Local energies for the Bose–Hubbard model on a graph of eight sites and 13 bonds

The bonds ⟨ij⟩ are 1–2, 1–3, 1–4, 2–3, 2–5, 3–6, 4–5, 4–6, 4–7, 5–6, 5–7, 6–7, 7–8. N bosons have H = −Σ t(bᵢ†bⱼ + bⱼ†bᵢ) + Σ U nᵢ(nᵢ − 1)/2. Enclose the lowest eigenvalue E₀ for
  (a) N = 2; t = 3; U = −2
  (b) N = 2; t = 1; U = 6

Bounds are rounded outwards (lower ones down, upper ones up). Percentages come from the rounded numbers as printed.

(a) Use the symmetric wavefunction ψ of the N positions, labelled by the sites' occupations. A hop from a site with n bosons then carries a factor n. No off-diagonal element is positive, so by Perron–Frobenius some ground state is nonnegative and has every symmetry. Up to the site permutations (1 2 3)(4 5 6) and (1 2)(4 5), the amplitudes (with their weights) are ψ₁ on 20000000 (3), ψ₂ on 11000000 (6), ψ₃ on 10010000 (6), ψ₄ on 10001000 (12), ψ₅ on 10000010 (6), ψ₆ on 10000001 (6), ψ₇ on 00020000 (3), ψ₈ on 00011000 (6), ψ₉ on 00010010 (6), ψ₁₀ on 00010001 (6), ψ₁₁ on 00000020 (1), ψ₁₂ on 00000011 (2), ψ₁₃ on 00000002 (1). The weight w counts the configurations that share an amplitude, times N!/Π nᵢ!. H is symmetric for the squared norm Σ wψ², and ⟨H⟩ = Σ wψ(Hψ)/Σ wψ². On the amplitudes, H acts as
  (Hψ)₁ = −2ψ₁ − 12ψ₂ − 6ψ₃
  (Hψ)₂ = −6ψ₁ − 6ψ₂ − 6ψ₄
  (Hψ)₃ = −3ψ₁ − 12ψ₄ − 3ψ₅ − 3ψ₇
  (Hψ)₄ = −3ψ₂ − 6ψ₃ − 6ψ₄ − 3ψ₅ − 3ψ₈
  (Hψ)₅ = −3ψ₃ − 6ψ₄ − 6ψ₅ − 3ψ₆ − 3ψ₉
  (Hψ)₆ = −3ψ₅ − 6ψ₆ − 3ψ₁₀
  (Hψ)₇ = −6ψ₃ − 2ψ₇ − 12ψ₈ − 6ψ₉
  (Hψ)₈ = −6ψ₄ − 6ψ₇ − 6ψ₈ − 6ψ₉
  (Hψ)₉ = −3ψ₅ − 3ψ₇ − 6ψ₈ − 6ψ₉ − 3ψ₁₀ − 3ψ₁₁
  (Hψ)₁₀ = −3ψ₆ − 3ψ₉ − 6ψ₁₀ − 3ψ₁₂
  (Hψ)₁₁ = −18ψ₉ − 2ψ₁₁ − 6ψ₁₂
  (Hψ)₁₂ = −9ψ₁₀ − 3ψ₁₁ − 3ψ₁₃
  (Hψ)₁₃ = −6ψ₁₂ − 2ψ₁₃
The row sums are −20, −18, −21, −21, −21, −12, −26, −24, −24, −15, −26, −15, −8, so E₀ ≥ −26 (Gershgorin).

For any positive ψ, the lowest level is a weighted average of the entry-by-entry ratios Hψ/ψ, as the overlap of ψ with that nonnegative ground state shows. So the least ratio is a lower bound (Barta), while ⟨H⟩ is an upper bound. ψ = (2, 2, 3, 3, 3, 1, 6, 5, 5, 2, 5, 2, 1) gives Hψ = (−46, −42, −69, −66, −63, −21, −120, −114, −108, −36, −112, −36, −14), with ratios −23, −21, −23, −22, −21, −21, −20, −22.8, −21.6, −18, −22.4, −18, −14. The least gives E₀ ≥ −23, and ⟨H⟩ = (−276 − 504 − 1242 − 2376 − 1134 − 126 − 2160 − 3420 − 3240 − 432 − 560 − 144 − 14)/(12 + 24 + 54 + 108 + 54 + 6 + 108 + 150 + 150 + 24 + 25 + 8 + 1) = −3907/181 ≤ −21.5856.

ψ = (6, 6, 8, 8, 7, 2, 13, 12, 11, 3, 11, 3, 1) gives Hψ = (−132, −120, −174, −171, −153, −42, −284, −264, −240, −66, −238, −63, −20), with ratios of about −22, −20, −21.75, −21.375, −21.86, −21, −21.85, −22, −21.82, −22, −21.64, −21, −20. The least gives E₀ ≥ −22, and ⟨H⟩ = (−2376 − 4320 − 8352 − 16416 − 6426 − 504 − 11076 − 19008 − 15840 − 1188 − 2618 − 378 − 20)/(108 + 216 + 384 + 768 + 294 + 24 + 507 + 864 + 726 + 54 + 121 + 18 + 1) ≤ −21.6700.

Hence −22 ≤ E₀ ≤ −21.6700, a gap of 1.7% of the trial energy's depth below the best unsymmetrized configuration (at −2). Numerically (uncertified) E₀ ≈ −21.6907, so the lower bound has 94% of the slack.

(b) Now
  (Hψ)₁ = 6ψ₁ − 4ψ₂ − 2ψ₃
  (Hψ)₂ = −2ψ₁ − 2ψ₂ − 2ψ₄
  (Hψ)₃ = −ψ₁ − 4ψ₄ − ψ₅ − ψ₇
  (Hψ)₄ = −ψ₂ − 2ψ₃ − 2ψ₄ − ψ₅ − ψ₈
  (Hψ)₅ = −ψ₃ − 2ψ₄ − 2ψ₅ − ψ₆ − ψ₉
  (Hψ)₆ = −ψ₅ − 2ψ₆ − ψ₁₀
  (Hψ)₇ = −2ψ₃ + 6ψ₇ − 4ψ₈ − 2ψ₉
  (Hψ)₈ = −2ψ₄ − 2ψ₇ − 2ψ₈ − 2ψ₉
  (Hψ)₉ = −ψ₅ − ψ₇ − 2ψ₈ − 2ψ₉ − ψ₁₀ − ψ₁₁
  (Hψ)₁₀ = −ψ₆ − ψ₉ − 2ψ₁₀ − ψ₁₂
  (Hψ)₁₁ = −6ψ₉ + 6ψ₁₁ − 2ψ₁₂
  (Hψ)₁₂ = −3ψ₁₀ − ψ₁₁ − ψ₁₃
  (Hψ)₁₃ = −2ψ₁₂ + 6ψ₁₃
The row sums are 0, −6, −7, −7, −7, −4, −2, −8, −8, −5, −2, −5, 4, so E₀ ≥ −8.

ψ = (2, 2, 3, 3, 3, 1, 3, 4, 4, 2, 3, 2, 1) gives Hψ = (−2, −14, −20, −21, −20, −7, −12, −28, −27, −11, −10, −10, 2), with ratios of about −1, −7, −6.67, −7, −6.67, −7, −4, −7, −6.75, −5.5, −3.33, −5, 2. The least gives E₀ ≥ −7, and ⟨H⟩ = (−12 − 168 − 360 − 756 − 360 − 42 − 108 − 672 − 648 − 132 − 30 − 40 + 2)/(12 + 24 + 54 + 108 + 54 + 6 + 27 + 96 + 96 + 24 + 9 + 8 + 1) = −3326/519 ≤ −6.4084.

ψ = (4, 7, 11, 12, 12, 4, 9, 15, 14, 5, 8, 4, 1) gives Hψ = (−26, −46, −73, −80, −77, −25, −56, −100, −92, −32, −44, −24, −2), with ratios of about −6.5, −6.57, −6.64, −6.67, −6.42, −6.25, −6.22, −6.67, −6.57, −6.4, −5.5, −6, −2. The least gives E₀ ≥ −20/3 ≥ −6.6667, and ⟨H⟩ = (−312 − 1932 − 4818 − 11520 − 5544 − 600 − 1512 − 9000 − 7728 − 960 − 352 − 192 − 2)/(48 + 294 + 726 + 1728 + 864 + 96 + 243 + 1350 + 1176 + 150 + 64 + 32 + 1) ≤ −6.5670.

Hence −6.6667 ≤ E₀ ≤ −6.5670, a gap of 1.5% of the trial energy's depth below the best unsymmetrized configuration (at 0). Numerically E₀ ≈ −6.5722, so the lower bound has 95% of the slack.